13 repelling beads joined by 20 springs

Classical beads a to m move in a plane. Each of the springs ab, ah, bc, be, bl, cd, cf, de, di, dm, ef, fg, fj, gh, gk, hi, hj, jk, kl, km has the energy r²/2, and each of the 78 pairs of beads adds −ln r, r being their distance. Springs can cross. Enclose the lowest energy E₀.

Bounds are rounded outwards (lower ones down, upper ones up), the best c down, and energies in other dimensions up. Unless stated otherwise, gaps come from the printed bounds.

For any w > 0, −ln r ≥ m(w) − wr²/2 with m = (1 + ln w)/2, and equality at w = 1/r². Giving each pair a weight w leaves Σ m(w) plus a quadratic form in the positions, with the matrix Ω = L − L(w), where L is the springs' graph Laplacian and L(w) that of the weights. So Ω ⪰ 0 proves E₀ ≥ Σ m(w).

Equal weights. The degrees are 2, 4, 3, 4, 3, 4, 3, 4, 2, 3, 4, 2, 2, and det(λ − L) = λ(λ − 2)(λ − 3)²(λ² − 6λ + 6)²(λ² − 7λ + 8)(λ³ − 13λ² + 50λ − 52). Its lowest nonzero root, 1.2679, must cover the eigenvalue 13w of L(w), so w = 0.09753 (rounded down) and E₀ ≥ −51.78.

Paths. There are 20, 36, 20, 2 pairs at graph distances D = 1, 2, 3, 4. Try w = c/D². By Cauchy–Schwarz a pair's r² is at most D times the sum of r² along a shortest path, so it loads each spring there by c/D, shared equally among such paths. The loads, divided by c, are
ab ah bl di dm hi kl km: 1 + 4/2 + (19/6)/3 + (2/3)/4 = 4.2222
bc be cd de gh gk hj jk: 1 + (10/3)/2 + (17/6)/3 + (1/3)/4 = 3.6944
cf ef fg fj: 1 + (10/3)/2 + 3/3 = 3.6667
Loads up to 1 keep Ω ⪰ 0, so c ≈ 0.2368. The unrounded c gives m ≈ −0.2202, −0.9133, −1.3188, −1.6065 and E₀ ≥ −66.88. Testing Ω directly allows c = 0.3843, for −48.00.

Free weights. E is convex in the Gram matrix of the beads, so its minimum in 12 dimensions is easy to find, and its unrounded distances give the best w, here rounded down.
pairs | D | r | w | m | r in 2D
ab ah bl di dm hi kl km | 1 | 2.195 | 0.207 | −0.2875 | 1.10–2.72
bc be cd de gh gk hj jk | 1 | 1.800 | 0.308 | −0.0888 | 1.11–2.29
cf ef fg fj | 1 | 1.841 | 0.295 | −0.1104 | 1.57–2.09
ac ae ag aj ci cl cm ei el em gi gl gm ij jl jm | 2 | 3.243 | 0.095 | −0.6769 | 1.67–4.36
ai al im lm | 2 | 3.500 | 0.0816 | −0.7530 | 1.92–5.02
bd hk | 2 | 2.937 | 0.115 | −0.5814 | 1.89–3.45
bf df fh fk | 2 | 2.345 | 0.181 | −0.3546 | 1.06–2.95
bh bk dh dk | 2 | 3.199 | 0.0977 | −0.6629 | 2.50–4.09
ce gj | 2 | 1.217 | 0.674 | 0.3027 | 0.86–1.20
cg cj eg ej | 2 | 3.355 | 0.0888 | −0.7107 | 3.51–3.65
ad ak bi bm dl hl hm ik | 3 | 3.886 | 0.0662 | −0.8575 | 2.42–4.80
af fi fl fm | 3 | 3.064 | 0.106 | −0.6222 | 2.51–2.96
bg bj ch ck dg dj eh ek | 3 | 3.336 | 0.0898 | −0.7051 | 2.60–4.48
am il | 4 | 4.950 | 0.0408 | −1.0995 | 5.14
Ω has the diagonal 0.764, 2.167, 0.678, 2.167, 0.678, 1.672, 0.678, 2.167, 0.764, 0.678, 2.167, 0.764, 0.764, and exact elimination finds only the positive pivots 0.764, 1.34, 0.404, 1.19, 0.008, 0.220, 0.02, 0.489, 0.004, 0.005, 0.01, 0.003. So E₀ ≥ −41.96. Weights of 14 digits (0.01 s) give −41.90, and with the best of 150 descents in 2D,
−41.90 ≤ E₀ ≤ −35.97.

Relative to the spring energy, which the virial theorem fixes at 39, the gap is 41% with equal weights, 79% with paths, 31% with the best c and 15% with free weights. The relaxed optimum spans 6 dimensions (numerically), with Σx² = 16.6, 16.6, 16.4, 4.33, 0.741, 0.741 along its principal axes. The trial has Σx² = 29.9, 26.7. Of the gap, from unrounded values, 4.6% is the quadratic form Ω, and the tangents lose 95.4%, led by the rows of ac (18.4%), ab (15.0%) and bc (14.7%). The best energies found in 1D (−11.08) and in 3D (−41.38) obey the same bound.